Consistent marginals for the spin-½ Heisenberg sawtooth chain

Each cell n ∈ ℤ has spins aₙ and bₙ of length ½ (ħ = 1), and

H = Σₙ [aₙ·bₙ + bₙ·aₙ₊₁ + 2 aₙ·aₙ₊₁].

Bound the ground-state energy per cell, e, by requiring a cluster's density matrix to look translation invariant.

Gaps and percentages come from the printed, rounded numbers, unless stated otherwise.

On the consecutive sites a₁, b₁, a₂, b₂, a₃, b₃, a₄ (written a₁…a₄), sharing each term equally among its copies gives

K = (1/3) (a₁·b₁ + a₂·b₂ + a₃·b₃ + b₁·a₂ + b₂·a₃ + b₃·a₄) + (2/3) (a₁·a₂ + a₂·a₃ + a₃·a₄),

whose translates add up to H. The sectors of K begin at −1.14762 for total spin ½ (14 multiplets), −1.113 for 3/2 (14), −0.460 for 5/2 (6) and 1 for 7/2 (1). So e ≥ −1.1477 (bounds are verified and rounded outwards). Averaged over translations, the true state has the same reduced density matrix (marginal) on a₁…a₃ and a₂…a₄, and minimizing ⟨K⟩ under that condition raises the bound to −1.0757. To see what matters, each row below requires one more operator to have the same mean on all its copies in the cluster. Each was picked for its gain and simplicity, from up to 13 tried at that step. Any last rows that gained almost nothing are left out.

operator | copies' means in the previous optimal density matrix | e ≥ | part of the full gain so far | lost if only this row is dropped (from unrounded values)
aₙ·bₙ | −0.29, −0.11, 0.11 | −1.1320 | 22% | 6%
aₙ·aₙ₊₁ | −0.64, −0.26, −0.59 | −1.0882 | 83% | 62%
bₙ·aₙ₊₁ | −0.12, −0.06, −0.14 | −1.0810 | 93% | 6%
aₙ·bₙ₊₁ | 0.038, 0.072 | −1.0795 | 95% | 2%
bₙ·aₙ₊₂ | 0.073, 0.021 | −1.0778 | 97% | 2%

The multipliers of these conditions add terms that cancel between translates. Rounded, they give the certificate

K′ = 0.18 a₁·b₁ + 0.46 a₂·b₂ + 0.36 a₃·b₃ + 0.36 b₁·a₂ + 0.46 b₂·a₃ + 0.18 b₃·a₄ + 0.5 a₁·a₂ + a₂·a₃ + 0.5 a₃·a₄ − 0.07 a₁·b₂ + 0.07 a₂·b₃ + 0.07 b₁·a₃ − 0.07 b₂·a₄.

The sectors of K′ begin at −1.078 for total spin ½, −1.08105 for 3/2, −0.750 for 5/2 and 1 for 7/2. So e ≥ −1.0811. The last row's −1.0778 uses the multipliers before rounding, and the full −1.0757 uses all the conditions, in separate certificates.

Matrix-product states of bond dimension χ give e ≤ −0.935 (χ = 2), −0.971 (χ = 4), −0.978 (χ = 8), −0.981 (χ = 16) and −0.983 (χ = 32). The best product state found has −0.563, so the correlation energy is about 0.420. The table's three lower bounds impose no condition, equal means for the terms of H, and equal marginals. The gap from the third to −0.983 is given relative to the correlation energy.

best cluster tried of each length | states | no condition | terms of H | marginals | gap | time
a₁b₁a₂ | 8 | −1.5 | −1.5 | −1.5 | 123% | 0.03 s
a₁…b₂ | 16 | −1.583 | −1.5 | −1.5 | 123% | 0.04 s
a₁…a₃ | 32 | −1.221 | −1.093 | −1.093 | 26% | 0.04 s
a₁…b₃ | 64 | −1.295 | −1.093 | −1.089 | 25% | 0.07 s
a₁…a₄ | 128 | −1.1477 | −1.0810 | −1.0757 | 22% | 0.1 s
a₁…b₄ | 256 | −1.216 | −1.081 | −1.0757 | 22% | 0.1 s
a₁…a₅ | 512 | −1.106 | −1.033 | −1.025 | 10% | 0.2 s
a₁…b₅ | 1024 | −1.161 | −1.033 | −1.022 | 9.3% | 0.7 s
a₁…a₆ | 2048 | −1.085 | −1.021 | −1.016 | 7.9% | 8 s

Hence −1.016 ≤ e ≤ −0.983. The lower bound comes from the marginals on a₁…a₆, by a separate certificate that is not printed. On a₁…a₆, operators outside H close 13% of the gap left at −1.021.

uncertified mean | optimum on 7 spins | on 11 | trial state
aₙ·bₙ | −0.080 | −0.096 | −0.119
bₙ·aₙ₊₁ | −0.080 | −0.096 | −0.119
aₙ·aₙ₊₁ | −0.458 | −0.411 | −0.373
aₙ·bₙ₊₁ | 0.059 | 0.034 | 0.018
bₙ·aₙ₊₂ | 0.059 | 0.034 | 0.018

The optimum has entropy 1.00 bits on a₁…a₄ but 2.95 on a₁…a₃, a drop that no translation-invariant state can have. On a₁…a₆ the drop is 0.65 bits.

With coefficient g on O = aₙ·aₙ₊₁, equal marginals within a₁…a₅ and freshly optimized trial states with χ ≤ 16 give:

g | e ≥ | e ≤ | product state | gap | ⟨O⟩ at the optimum | in the trial state
0.5 | −0.814 | −0.801 | −0.375 | 3.1% | 0.165 | 0.155
1 | −0.750001 | −0.749999 | −0.375000 | 0.00053% | −0.013 | 0.000
2 | −1.025 | −0.981 | −0.563 | 11% | −0.409 | −0.374
3 | −1.456 | −1.385 | −0.792 | 12% | −0.446 | −0.420
4 | −1.908 | −1.811 | −1.031 | 12% | −0.456 | −0.432